Vibrational levels v = 0 to 7 of ⁸⁸Sr³⁵Cl

The ²Σ⁺ state of ⁸⁸Sr³⁵Cl, not rotating and with electron spin ignored, is modelled in cm⁻¹ on the whole line by

H = −0.9703 d²/dx² + V, V = 21690y² − 800y³ + 1500y⁴ + 1800y⁵ + 1800y⁶, y = 1 − e⁻ˣ < 1.

Here x = 1.2(r − 2.606) for a bond length r in Å, and the reduced mass 25.017 u gives the kinetic coefficient K = 0.9703. V was fitted to CCSD(T)/def2-TZVPP energies from 2.35 to 2.96 Å (rms error 0.2 cm⁻¹ about its unrounded minimum) and made to keep a single well outside that range; the rounded numbers define H.

Enclose the eigenvalues E₀ < … < E₇. Could a single Morse curve have these 8 levels? All claims are about this model, not about experiment.

Bounds, including derived ones and any figure marked "at least", are rounded outwards (lower ones down, upper ones up). Unless stated otherwise, widths and differences come from the printed numbers.

A lower bound on E₇ from a trial function needs one on E₈ first. The Morse curve M = 21800(y − 0.0007)² − 5 lies under V, since V − M ≈ 4.989 + 30.52y − 110y² − 800y³ + 1500y⁴ + 1800y⁵ + 1800y⁶ is never negative for y ≤ 1 (Sturm's theorem). Its levels, 290.6746(v + ½) − 0.9703(v + ½)² − 5, are lower bounds by the min–max principle: E₀ ≥ 140.0, E₁ ≥ 428.8, E₂ ≥ 715.6, E₃ ≥ 1000.4, E₄ ≥ 1283.3, E₅ ≥ 1564.3, E₆ ≥ 1843.3, E₇ ≥ 2120.4 and E₈ ≥ 2395.6.

As trial functions take φ_v = exp(−(149.36 − v)x − 150e⁻ˣ) L_v^(298.72 − 2v)(300e⁻ˣ), with L a Laguerre polynomial. They are the eigenfunctions of a Morse curve close to 21832(y − 0.000933)², and their mean energies ε and variances σ² are rational. Kato's inequalities, ε − σ²/(β − ε) ≤ E_v ≤ ε + σ²/(ε − α) for E_(v−1) ≤ α < ε < β ≤ E_(v+1), pass each level's best bound so far to its neighbour. Going down, the first step is 2125.1504 − 15.83/(2395.6 − 2125.1504) for E₇. Going up from E₀ ≤ 144.883, the first step is 433.1751 + 8.522/288.2921 for E₁.

v | ε | σ² | lower | upper
0 | 144.8829 | 3.939 | 144.869 | 144.883
1 | 433.1751 | 8.522 | 433.145 | 433.205
2 | 719.6444 | 9.250 | 719.611 | 719.677
3 | 1004.3054 | 8.285 | 1004.276 | 1004.335
4 | 1287.1725 | 7.290 | 1287.146 | 1287.199
5 | 1568.2599 | 7.552 | 1568.232 | 1568.287
6 | 1847.5814 | 10.10 | 1847.545 | 1847.618
7 | 2125.1504 | 15.83 | 2125.091 | 2125.208

Lehmann's method uses all functions at once: if (H − λ)(H − 2395.6) is negative on a j-dimensional space, at least j levels lie between λ and 2395.6, and as at most 8 lie below that, E_(8−j) > λ. Take exp(−(142.36 + k)x − 150e⁻ˣ) for k = 0, …, N − 1, which span φ₀ to φ₇ at N = 8. With Ritz values from above, the widths for some of the levels, in parts per million of the fundamental (288.3 cm⁻¹), are as follows. The first row is the table above, and the others are taken before rounding. Only the first row's time includes optimizing the exponents.

functions | E₀ | E₁ | E₃ | E₅ | E₆ | E₇ | time
one each | 49 | 210 | 200 | 190 | 250 | 410 | 800 ms
N = 8 | <0.001 | <0.001 | 0.45 | 20 | 47 | 170 | 10 ms
N = 12 | <0.001 | <0.001 | <0.001 | <0.001 | 0.0028 | 4.2 | 10 ms
N = 16 | <0.001 | <0.001 | <0.001 | <0.001 | <0.001 | <0.001 | 20 ms

For v = 2, 3 and 4, ε is provably below E_v (by up to 0.0027), so the mean alone would have been a false upper bound. The best of these enclosures for ⁸⁸Sr³⁵Cl, rounded outwards, are:

v | E_v | E_v − 2E_(v−1) + E_(v−2)
0 | [144.87021, 144.87022] | –
1 | [433.17145, 433.17146] | –
2 | [719.64551, 719.64552] | [−1.82720, −1.82716]
3 | [1004.30805, 1004.30806] | [−1.81154, −1.81150]
4 | [1287.17421, 1287.17422] | [−1.79640, −1.79636]
5 | [1568.25862, 1568.25863] | [−1.78177, −1.78173]
6 | [1847.57539, 1847.57540] | [−1.76766, −1.76762]
7 | [2125.13812, 2125.13813] | [−1.75406, −1.75402]

A Morse spectrum has equal second differences, so these levels are not one. Extrapolating it from the lowest three gives 21E₂ − 35E₁ + 15E₀ for v = 7. That lies in [2124.60776, 2124.60847], and is too low by at least 0.52 cm⁻¹.

Gaps and ratios use the printed bounds unless stated. Intermediate decimals and uncertified values are each rounded from full precision.